Inner projections for two particles on a sphere, with Rydberg-dressed repulsion

Two spin-½ fermions on the surface of a sphere in ℝ³ have H = −½(∇₁² + ∇₂²) + V, with V = 10/(1 + r⁶) along the chord r, for unit radius. E is the second level of symmetry ³P°, whose states are functions of r times z₁ − z₂.

Bounds are rounded outwards (lower ones down, upper ones up). Gaps come from the printed numbers.

Write the state as f(r) times the free state with orbital momenta 0 and 1. On f, H = 1 + K + V, and means ⟨…⟩ have the weight r³ on [0, 2]. Here Krᵏ = ¼k(k + 4) rᵏ − k(k + 2) rᵏ⁻², so Kr² = −8 + 3r² and Kr³ = −15r + (21/4)r³. Its levels are 0, 3, 8, 15, … ⟨Krᵏ⟩ = 0 and ⟨r⟩ = 8/5 give ⟨r²⟩ = 8/3, ⟨r³⟩ = 32/7, ⟨r⁴⟩ = 8, ⟨r⁵⟩ = 128/9, ⟨r⁶⟩ = 128/5, ⟨r⁷⟩ = 512/11, ⟨r⁸⟩ = 256/3, ⟨r⁹⟩ = 2048/13, ⟨r¹⁰⟩ = 2048/7, ⟨r¹¹⟩ = 8192/15 and ⟨r¹²⟩ = 1024.

Schwarz's inequality gives V ≥ |g⟩⟨g|/⟨g²/V⟩ for any g. Choosing g = (K − ε)f makes this weaker repulsion solvable: it lifts as many of K's levels above ε as the quadratic form G = ⟨fg⟩ + ⟨g²/V⟩ has negative directions. Try f = 1 − (3/8)r², with Kf = 3 − (9/8)r² and 1/V = (1 + r⁶)/10:
⟨f²⟩ = ⟨1 − (3/4)r² + (9/64)r⁴⟩ = 1 − 2 + 9/8 = 1/8
⟨(1 + r⁶)f²⟩ = ⟨1 − (3/4)r² + (9/64)r⁴ + r⁶ − (3/4)r⁸ + (9/64)r¹⁰⟩ = 803/280.
So G = (803/2800)(ε − 3)² − (1/8)(ε − 3), negative from 3.000 to 3.436. Hence E − 1 ≥ 3.435.

At ε = 5.254, one of two levels must be lifted:
f = 1 + 16.22r² − 9.401r³
g = −135.014 + 141.015r − 36.55988r² + 0.037604r³
⟨fg⟩ ≈ −49.7660
⟨g²/V⟩ ≈ 49.7367.
G ≈ −0.0293 < 0, so E − 1 ≥ 5.254. Bazley's projection on 2, 3, 4, 8 and 16 of K's eigenfunctions gives 4.067, 5.208, 5.294, 5.32236 and 5.32283758.

Building f from the first n of 1, r², r³, …, with Rayleigh–Ritz in the same, encloses E − 1. Gaps are relative to V's shift of this level, about 2.32.
n | lower | upper | gap | time
3 | 5.254 | 5.347 | 4.0% | 10 ms
4 | 5.260 | 5.331 | 3.1% | 20 ms
6 | 5.3174 | 5.3233 | 0.25% | 30 ms
8 | 5.32232 | 5.32287 | 0.024% | 40 ms
12 | 5.3228322 | 5.3228379 | 0.00025% | 90 ms
16 | 5.32283757 | 5.32283770 | 5.6×10⁻⁶% | 0.14 s
24 | 5.32283769139 | 5.32283769150 | 4.7×10⁻⁹% | 0.31 s
So 6.32283769139 ≤ E ≤ 6.32283769150.